Handy–Bessis bounds for the potential r⁶ (three dimensions, ℓ = 3)

A particle in three dimensions has H = p² + V(r), with V = r⁶ and ħ = 2m = 1. Its angular momentum is ℓ = 3. Bound the lowest level of this sector, E₀.

Bounds, including derived ones, are rounded outwards (lower ones down, upper ones up). Widths and widening factors come from the printed numbers.

The reduced radial function u obeys −u″ + Uu = Eu, with U = 12r⁻² + r⁶, and vanishes at the origin like r⁴. The lowest state has no node, so μₜ = ∫rᵗ Gu dr, with G = r⁴, are the moments of a positive measure. For a test function Gh, (H − E)Gh = GR with
  R = −h″ − 8r⁻¹h′ + (r⁶ − E)h.
At E = E₀, ∫GRu dr = 0. Taking h = rᵗ gives
  μₜ₊₆ − Eμₜ − t(t + 7)μₜ₋₂ = 0
With μ₀ = 1, in terms of E, μ₁, μ₋₁, μ₂ and μ₃,
  μ₆ = E
  μ₇ = Eμ₁ + 8μ₋₁
  μ₈ = 18 + Eμ₂
  μ₉ = 30μ₁ + Eμ₃

Their Hankel matrix must be positive, also when weighted by r⁻¹. For instance,
  μ₄μ₆ − μ₅² = Eμ₄ − μ₅² ≥ 0
  μ₅μ₇ − μ₆² = −E² + Eμ₁μ₅ + 8μ₅μ₋₁ ≥ 0
Where that fails, some h has R > 0, which the integral above forbids at E₀. At E = 14,
  h = r² − 4r + 4.06
  h′ = 2r − 4
  h″ = 2
  R = r⁸ − 4r⁷ + 4.06r⁶ − 14r² + 56r − 74.84 + 32r⁻¹
R is positive for r > 0, with minimum 0.22 at r ≈ 0.992. As h > 0 too, the local energy E + R/h exceeds E, and E₀ > 14 (Barta).
At E = 25,
  h = r⁴ − 5.4r³ + 9r² − 3r − 2.74
  h′ = 4r³ − 16.2r² + 18r − 3
  h″ = 12r² − 32.4r + 18
  R = r¹⁰ − 5.4r⁹ + 9r⁸ − 3r⁷ − 2.74r⁶ − 25r⁴ + 135r³ − 269r² + 237r − 93.5 + 24r⁻¹
R is positive for r > 0, with minimum 0.035 at r ≈ 1.54. Here h changes sign at r ≈ 1.72. Kept only where h < 0, so that hR < 0, the test function is a trial state of energy below E, so E₀ < 25.
The table has the best bounds found as more moments are used, each with an exactly checked h. Diagonalization guides the search for E. The interval's width is relative to the first excitation energy in this sector, E₁ − E₀ ≈ 16.4.

moments up to | matrix size | E₀ | width | seconds
r⁶ | 4 | ≥ −0.1 | — | 0.06
r⁸ | 5 | ≥ 15.4 | — | 0.08
r¹⁰ | 6 | [17.3, 23.2] | 0.36 | 0.1
r¹² | 7 | [18.52, 19.29] | 0.047 | 0.1
r¹⁴ | 8 | [18.82, 18.98] | 0.0098 | 0.1
r¹⁶ | 9 | [18.889, 18.921] | 0.0020 | 0.1
r²⁰ | 11 | [18.90232, 18.9038] | 9.0×10⁻⁵ | 0.2
r²⁴ | 13 | [18.902714, 18.902776] | 3.8×10⁻⁶ | 0.3
r²⁸ | 15 | [18.9027258, 18.9027285] | 1.6×10⁻⁷ | 0.4

With moments up to r¹²: leaving out the matrix weighted by r⁻¹ widens the interval to [10.3, 28.0], by a factor of 23. Any positive factor may multiply both the measure and the test function, which changes the recursion. With moments up to r¹², and factors scaled to the diagonalized state's size:

factor | E₀ | width
exp(−1.6r) | [18.64, 19.40] | 0.046
exp(−4r) | [18.46, 19.5] | 0.063
exp(−10r) | [18.0, 24.3] | 0.38
exp(−0.6r²) | [18.77, 19.07] | 0.018
exp(−1.6r²) | [18.876, 19.06] | 0.011
exp(−4r²) | [5.9, 22.4] | 1.0

With the factor exp(−1.6r²),
  R = −h″ + (6.4r − 8r⁻¹)h′ + (r⁶ − 10.24r² + 28.8 − E)h
  μₜ₊₆ − 10.24μₜ₊₂ + [3.2(2t + 9) − E]μₜ − t(t + 7)μₜ₋₂ = 0
At E = 18.87,
  h = r⁶ − 6r⁵ + 13.9r⁴ − 16.9r³ + 12.11r² − 4.24r + 1.624
  h′ = 6r⁵ − 30r⁴ + 55.6r³ − 50.7r² + 24.22r − 4.24
  h″ = 30r⁴ − 120r³ + 166.8r² − 101.4r + 24.22
  R = r¹² − 6r¹¹ + 13.9r¹⁰ − 16.9r⁹ + 1.87r⁸ + 57.2r⁷ − 92.382r⁶ − 78.524r⁵ + 291.8606r⁴ − 88.8794r³ − 352.96946r² + 437.7608r − 201.85368 + 33.92r⁻¹
R is positive for r > 0, with minimum 0.0023 at r ≈ 0.978. Also h > 0, so E₀ > 18.87.
At E = 19.3,
  h = r⁴ − 2r³ + 0.7r² − 0.7r − 1.3
  h′ = 4r³ − 6r² + 1.4r − 0.7
  h″ = 12r² − 12r + 1.4
  R = r¹⁰ − 2r⁹ + 0.7r⁸ − 0.7r⁷ − 11.54r⁶ + 20.48r⁵ + 27.932r⁴ − 50.232r³ − 15.078r² + 48.87r − 24.95 + 5.6r⁻¹
R is positive for r > 0, with minimum 0.082 at r ≈ 1.00. Here h changes sign at r ≈ 1.99, so E₀ < 19.3.

moments up to | E₀ with this factor | width | seconds
r⁶ | ≥ 16.1 | — | 0.05
r⁸ | [17.1, 21.1] | 0.24 | 0.07
r¹⁰ | [18.2, 19.17] | 0.059 | 0.1
r¹² | [18.876, 19.06] | 0.011 | 0.1
r¹⁴ | [18.877, 18.913] | 0.0022 | 0.1
r¹⁶ | [18.8991, 18.9057] | 4.0×10⁻⁴ | 0.2
r²⁰ | [18.90252, 18.902762] | 1.5×10⁻⁵ | 0.2
r²⁴ | [18.9027228, 18.9027310] | 5.0×10⁻⁷ | 0.3
r²⁸ | [18.9027262, 18.9027266] | 2.4×10⁻⁸ | 0.5

Perturbation theory about the oscillator 10.24r², whose lowest state is r⁴ exp(−1.6r²), multiplies that state by 1 + h₁ + h₂ + …, with
  h₁ = (518307r² − 78000r⁴ − 25600r⁶)/983040
  h₂ = (609918349995r² + 1935815749992r⁴ − 584173728000r⁶ − 114090547200r⁸ + 37847040000r¹⁰ + 5242880000r¹²)/15461882265600
Its partial sums, of the terms as rounded, compare with the best bounds on E₀ as follows.

order | energy term | sum | (sum − nearer bound)/(E₁ − E₀)
0 and 1 | ≈ 19.310 | 19.310 | 0.025
2 | ≈ −0.710 | 18.600 | −0.018
3 | ≈ 1.008 | 19.608 | 0.043
4 | ≈ −3.045 | 16.563 | −0.14
5 | ≈ 12.136 | 28.699 | 0.60
6 | ≈ −60.029 | −31.330 | −3.1

Let E* be the lowest level for ℓ = 4. With test functions r⁵ exp(−1.6r²) h,
  R = −h″ + (6.4r − 10r⁻¹)h′ + (r⁶ − 10.24r² + 35.2 − E)h
  μₜ₊₆ − 10.24μₜ₊₂ + [3.2(2t + 11) − E]μₜ − t(t + 9)μₜ₋₂ = 0
  μ₆ = −35.2 + E + 10.24μ₂
  μ₇ = −41.6μ₁ + Eμ₁ + 10μ₋₁ + 10.24μ₃
  μ₈ = 22 − 48μ₂ + Eμ₂ + 10.24μ₄
At E = 24.4,
  h = r⁴ − 6r³ + 12r² − 9.5r + 3.8
  h′ = 4r³ − 18r² + 24r − 9.5
  h″ = 12r² − 36r + 24
  R = r¹⁰ − 6r⁹ + 12r⁸ − 9.5r⁷ − 6.44r⁶ + 61.44r⁵ − 86.48r⁴ − 82.72r³ + 192.288r² + 52.6r − 222.96 + 95r⁻¹
R is positive for r > 0, with minimum 0.076 at r ≈ 1.40. Also h > 0, so E* > 24.4.
At E = 25.8,
  h = r⁴ + 20r³ − 30r² − 30r
  h′ = 4r³ + 60r² − 60r − 30
  h″ = 12r² + 120r − 60
  R = r¹⁰ + 20r⁹ − 30r⁸ − 30r⁷ − 10.24r⁶ − 204.8r⁵ + 342.2r⁴ + 879.2r³ − 718r² − 1194r + 660 + 300r⁻¹
R is positive for r > 0, with minimum 0.42 at r ≈ 1.12. Here h changes sign at r ≈ 2.03, so E* < 25.8.
Moments up to r²⁸ put E* in [25.0415772, 25.0415776], and E* − E₀ in [6.1388506, 6.1388514].